Matching powers in a factorization for a sextic potential on the half-line

(a) A particle on the half-line x > 0, with ψ(0) = 0, has H = −d²/dx² + V with V = 9x⁶/4 + 3x⁴ − 13x²/2 (ħ²/2m = 1). E₀ is its lowest energy. Choose the factorization so as to cancel as much of V as possible. Does it give E₀ exactly?
(b) As in (a), with V = 9x⁶/4 + 6x⁴ − 7x²/2.

Bounds are rounded outwards (lower ones down, upper ones up). Percentages come from the rounded numbers as printed.

(a) Writing ψ = xf(x) makes f a radial function in 3 dimensions, with ∇²f = f″ + 2f′/x and weight x².

For real W(x), integrating ‖f′ + Wf‖² by parts gives H = A†A + U, with A = d/dx + W and U = V + div W − W², where div W = W′ + 2W/x (it is enough to treat f that vanish near x = 0). As A†A ≥ 0, E₀ ≥ inf U, and a number lies under U if the difference can be written with no negative term. Take W = ax³ + bx, and cancel the coefficients in U of
  x⁶: 9/4 − a² = 0, take a = 3/2
  x⁴: 3 − 2ab = 3 − 3b = 0, so b = 1

With W = 3x³/2 + x,
  div W = 15x²/2 + 3 and W² = 9x⁶/4 + 3x⁴ + x²
  U = 3
is constant. A annihilates χ = exp(−∫W), and χ = e^(−3x⁴/8 − x²/2) has finite energy. So E₀ = 3 exactly.

For comparison: take f = (1 + 2x²)φ with φ = e^(−2x²), so that f′/φ = −8x³. Averaging over the normalized φ², ⟨xⁿ⁺²⟩/⟨xⁿ⟩ = (n + 3)/8, so ⟨x²⟩ = 3/8, ⟨x⁴⟩ = 15/64, ⟨x⁶⟩ = 105/512, ⟨x⁸⟩ = 945/4096 and ⟨x¹⁰⟩ = 10395/32768. Then
  norm = ⟨4x⁴ + 4x² + 1⟩ = 15/16 + 3/2 + 1 = 55/16
  kinetic = ⟨64x⁶⟩ = 105/8
  potential = ⟨9x¹⁰ + 21x⁸ − 47x⁶/4 − 23x⁴ − 13x²/2⟩ = 93555/32768 + 19845/4096 − 4935/2048 − 345/64 − 39/16 = −83157/32768
and E₀ ≤ (105/8 − 83157/32768)/(55/16) < 3.080. That is too high by 1.5% of the zero-point energy (5.34).

(b) Take W = ax³ + bx, and cancel the coefficients in U of
  x⁶: 9/4 − a² = 0, take a = 3/2
  x⁴: 6 − 2ab = 6 − 3b = 0, so b = 2

With W = 3x³/2 + 2x,
  div W = 15x²/2 + 6 and W² = 9x⁶/4 + 6x⁴ + 4x²
  U = 6
is constant. A annihilates χ = exp(−∫W), and χ = e^(−3x⁴/8 − x²) has finite energy. So E₀ = 6 exactly.

For comparison: take f = (1 + 3x²/2)φ with φ = e^(−9x²/4), so that f′/φ = −27x³/4 − 3x/2. Averaging over the normalized φ², ⟨xⁿ⁺²⟩/⟨xⁿ⟩ = (n + 3)/9, so ⟨x²⟩ = 1/3, ⟨x⁴⟩ = 5/27, ⟨x⁶⟩ = 35/243, ⟨x⁸⟩ = 35/243 and ⟨x¹⁰⟩ = 385/2187. Then
  norm = ⟨9x⁴/4 + 3x² + 1⟩ = 5/12 + 1 + 1 = 29/12
  kinetic = ⟨729x⁶/16 + 81x⁴/4 + 9x²/4⟩ = 105/16 + 15/4 + 3/4 = 177/16
  potential = ⟨81x¹⁰/16 + 81x⁸/4 + 99x⁶/8 − 9x⁴/2 − 7x²/2⟩ = 385/432 + 35/12 + 385/216 − 5/6 − 7/6 = 517/144
and E₀ ≤ (177/16 + 517/144)/(29/12) = 1055/174 < 6.0633. That is too high by 0.98% of the zero-point energy (6.47).